Forces and potentials from energy bounds for ¹A₁, ³A₁ and ³B₂ in two electrons on charges 3/2, 1/2 and 1/2 (equilateral triangle, R = 1.5 bohr)

Two electrons move in the continuum around fixed point charges: X(1), X(2) and X(3) form an equilateral triangle of side R, where R = 1.5. In atomic units Ĥ = h₁ + h₂ + 1/r₁₂, with h = −∇²/2 − (3/2)/r_X(1) − (1/2)/r_X(2) − (1/2)/r_X(3). Energies omit the Coulomb energy among the centres, (1/4)/1.5 + 2·(3/4)/1.5 ≈ 1.167. The point group is C2v, with X(1) at (0, 0, 0.52), X(2) at (0, 0.75, −0.78) and X(3) at (0, −0.75, −0.78). In each of the sectors ¹A₁ (totally symmetric), ³A₁ and ³B₂ (transforming like y), the levels are E₀ ≤ E₁ ≤ …, with each multiplet counted once. What does an enclosure of E₀ prove about the exact state?

Bounds are rounded outwards (lower ones and ρ down, upper ones up), and the factor 2λ + 2c − s is rounded up. Relative widths come from the printed numbers.

Certified lower bounds on the levels of h include −1.8105 (1a₁), −0.8560 (2a₁), −0.7373 (1b₂), −0.5808 (3a₁), −0.3663 (4a₁), −0.3594 (2b₂) and −0.3315 (3b₂). Their sums bound the levels of Ĥ, as the repulsion is positive. Bazley's projection, 1/r₁₂ ≥ (Q r₁₂ Q)⁻¹ with Q spanned by the pairs of 42 orbitals, restores part of it:

sector | some low configurations without repulsion | Bazley's E₀ ≥ | Bazley's E₁ ≥
¹A₁ | (1a₁)² −3.6210, 1a₁ 2a₁ −2.6665, 1a₁ 3a₁ −2.3913 | −2.8203 | −2.1337
³A₁ | 1a₁ 2a₁ −2.6665, 1a₁ 3a₁ −2.3913, 1a₁ 4a₁ −2.1768 | −2.2284 | −2.0765
³B₂ | 1a₁ 1b₂ −2.5478, 1a₁ 2b₂ −2.1699, 1a₁ 3b₂ −2.1420 | −2.1366 | −1.9645

A normalized ψ of K correlated Gaussians has λ = ⟨Ĥ⟩ and r = (Ĥ − λ)ψ. Even with half its kinetic energy, h is certified to stay above −3. So with T the electrons' kinetic energy and any s > 0, Ĥ + c ≥ (T + s)/2 for c = 6 + s/2. Given ρ ≤ E₁ and μ ≥ ⟨r|(Ĥ + c)⁻¹|r⟩, the weighted Temple inequality bounds λ − E₀ by ε = μ(ρ + c)/(ρ − λ). Where Bazley's bound on E₀ is closer, ε is the distance to that. The part χ of ψ orthogonal to the exact state lies above ρ and has ⟨χ|Ĥ − E₀|χ⟩ ≤ ε, so ‖χ‖² ≤ b = ε/(ρ − λ) and ⟨χ|T|χ⟩ ≤ τ = 2ε + (2λ + 2c − s)b. By hydrogen's inequality ⟨χ|1/r|χ⟩ ≤ ‖χ‖‖∇χ‖, its 1/r₁₂ is at most √(bτ), and its Σ1/r over both electrons twice that. For an operator A ≥ 0, √⟨A⟩ obeys the triangle inequality, so the exact mean lies between the two values (√⟨ψ|A|ψ⟩ ± √⟨χ|A|χ⟩)², once the larger is divided by 1 − b. Each step is rounded outwards, with μ covering the rounding of λ, and each ± has one more unit in its last digit for the rounding of the root before it.

¹A₁ has ρ = −2.134, s = 2 and c = 7. Some smaller bases give:

K | λ | μ | ε | b | τ | √(T in ψ) ± √τ | exact T
32 | −2.78778 | 0.000342 | 0.00255 | 0.00391 | 0.0303 | 1.309 ± 0.176 | [1.28, 2.22]
64 | −2.787906 | 3.34×10⁻⁵ | 0.000249 | 0.000381 | 0.00295 | 1.3094 ± 0.0545 | [1.57, 1.87]
128 | −2.7879185 | 2.87×10⁻⁶ | 0.0000214 | 3.28×10⁻⁵ | 0.000254 | 1.3094 ± 0.0161 | [1.672, 1.758]

At K = 256 (88 s), λ = −2.78791948 and μ = 4.42×10⁻⁷. Rounding up, ε = 0.00000329, b = 0.00000329/0.65391948 = 5.04×10⁻⁶, τ = 2·0.00000329 + 6.43·5.04×10⁻⁶ = 3.90×10⁻⁵ and √(bτ) = 1.41×10⁻⁵.

A | mean in ψ | its root ± √(bound in χ) | exact mean | relative width
T | 1.714501 | 1.30939 ± 0.00626 | [1.698, 1.731] | 1.9%
1/r₁₂ | 0.718677 | 0.84775 ± 0.00377 | [0.712, 0.726] | 1.9%
Σ1/r_X(1) | 2.513749 | 1.58548 ± 0.00533 | [2.496, 2.531] | 1.4%
Σ1/r_X(2) | 1.450475 | 1.20436 ± 0.00533 | [1.437, 1.464] | 1.9%

³A₁ has ρ = −2.077, s = 2 and c = 7. Some smaller bases give:

K | λ | μ | ε | b | τ | √(T in ψ) ± √τ | exact T
32 | −2.2238 | 0.000914 | 0.0046 | 0.0314 | 0.247 | 1.301 ± 0.498 | [0.6, 3.4]
64 | −2.22421 | 0.000104 | 0.00348 | 0.0237 | 0.187 | 1.301 ± 0.434 | [0.7, 3.1]
128 | −2.224251 | 1.14×10⁻⁵ | 0.000382 | 0.00260 | 0.0205 | 1.301 ± 0.145 | [1.33, 2.10]

At K = 256 (94 s), λ = −2.2242556 and μ = 1.67×10⁻⁶. Rounding up, ε = 0.0000559, b = 0.0000559/0.1472556 = 0.000380, τ = 2·0.0000559 + 7.56·0.000380 = 0.00299 and √(bτ) = 0.00107.

A | mean in ψ | its root ± √(bound in χ) | exact mean | relative width
T | 1.69184 | 1.3007 ± 0.0548 | [1.55, 1.84] | 17%
1/r₁₂ | 0.39847 | 0.6312 ± 0.0329 | [0.357, 0.442] | 21%
Σ1/r_X(1) | 2.00868 | 1.4173 ± 0.0464 | [1.87, 2.15] | 14%
Σ1/r_X(2) | 1.30155 | 1.1409 ± 0.0464 | [1.19, 1.42] | 18%

³B₂ has ρ = −1.965, s = 2 and c = 7. Some smaller bases give:

K | λ | μ | ε | b | τ | √(T in ψ) ± √τ | exact T
32 | −2.1330 | 0.000567 | 0.0036 | 0.0215 | 0.174 | 1.218 ± 0.419 | [0.6, 2.8]
64 | −2.13330 | 7.58×10⁻⁵ | 0.00227 | 0.0135 | 0.110 | 1.218 ± 0.333 | [0.7, 2.5]
128 | −2.133333 | 1.09×10⁻⁵ | 0.000327 | 0.00195 | 0.0158 | 1.218 ± 0.127 | [1.19, 1.82]

At K = 256 (95 s), λ = −2.1333370 and μ = 1.85×10⁻⁶. Rounding up, ε = 0.0000554, b = 0.0000554/0.1683370 = 0.000330, τ = 2·0.0000554 + 7.74·0.000330 = 0.00267 and √(bτ) = 0.000939.

A | mean in ψ | its root ± √(bound in χ) | exact mean | relative width
T | 1.48384 | 1.2181 ± 0.0518 | [1.36, 1.62] | 18%
1/r₁₂ | 0.36419 | 0.6035 ± 0.0308 | [0.327, 0.403] | 21%
Σ1/r_X(1) | 1.86809 | 1.3668 ± 0.0435 | [1.75, 1.99] | 13%
Σ1/r_X(2) | 1.17922 | 1.0859 ± 0.0435 | [1.08, 1.28] | 17%

The total energy E is E₀ ∈ [λ − ε, λ] plus the centres' own [1.1666, 1.1667]. The virial theorem gives the force on a uniform stretch, −R dE/dR = E + ⟨T⟩:

state | E | E + ⟨T⟩ | dE/dR | the frame tends to
¹A₁ | [−1.6214, −1.6212] | [0.0766, 0.1098] | [−0.074, −0.051] | expand
³A₁ | [−1.0578, −1.0575] | [0.4922, 0.7825] | [−0.53, −0.32] | expand
³B₂ | [−0.9668, −0.9666] | [0.3932, 0.6534] | [−0.44, −0.26] | expand

The exact means are ordered (with chains of overlapping ones in braces) as follows.
T: {³B₂, ³A₁, ¹A₁}, where ³B₂ lies below ¹A₁
1/r₁₂: {³B₂, ³A₁} < ¹A₁
Σ1/r_X(1): {³B₂, ³A₁} < ¹A₁
Σ1/r_X(2): {³B₂, ³A₁} < ¹A₁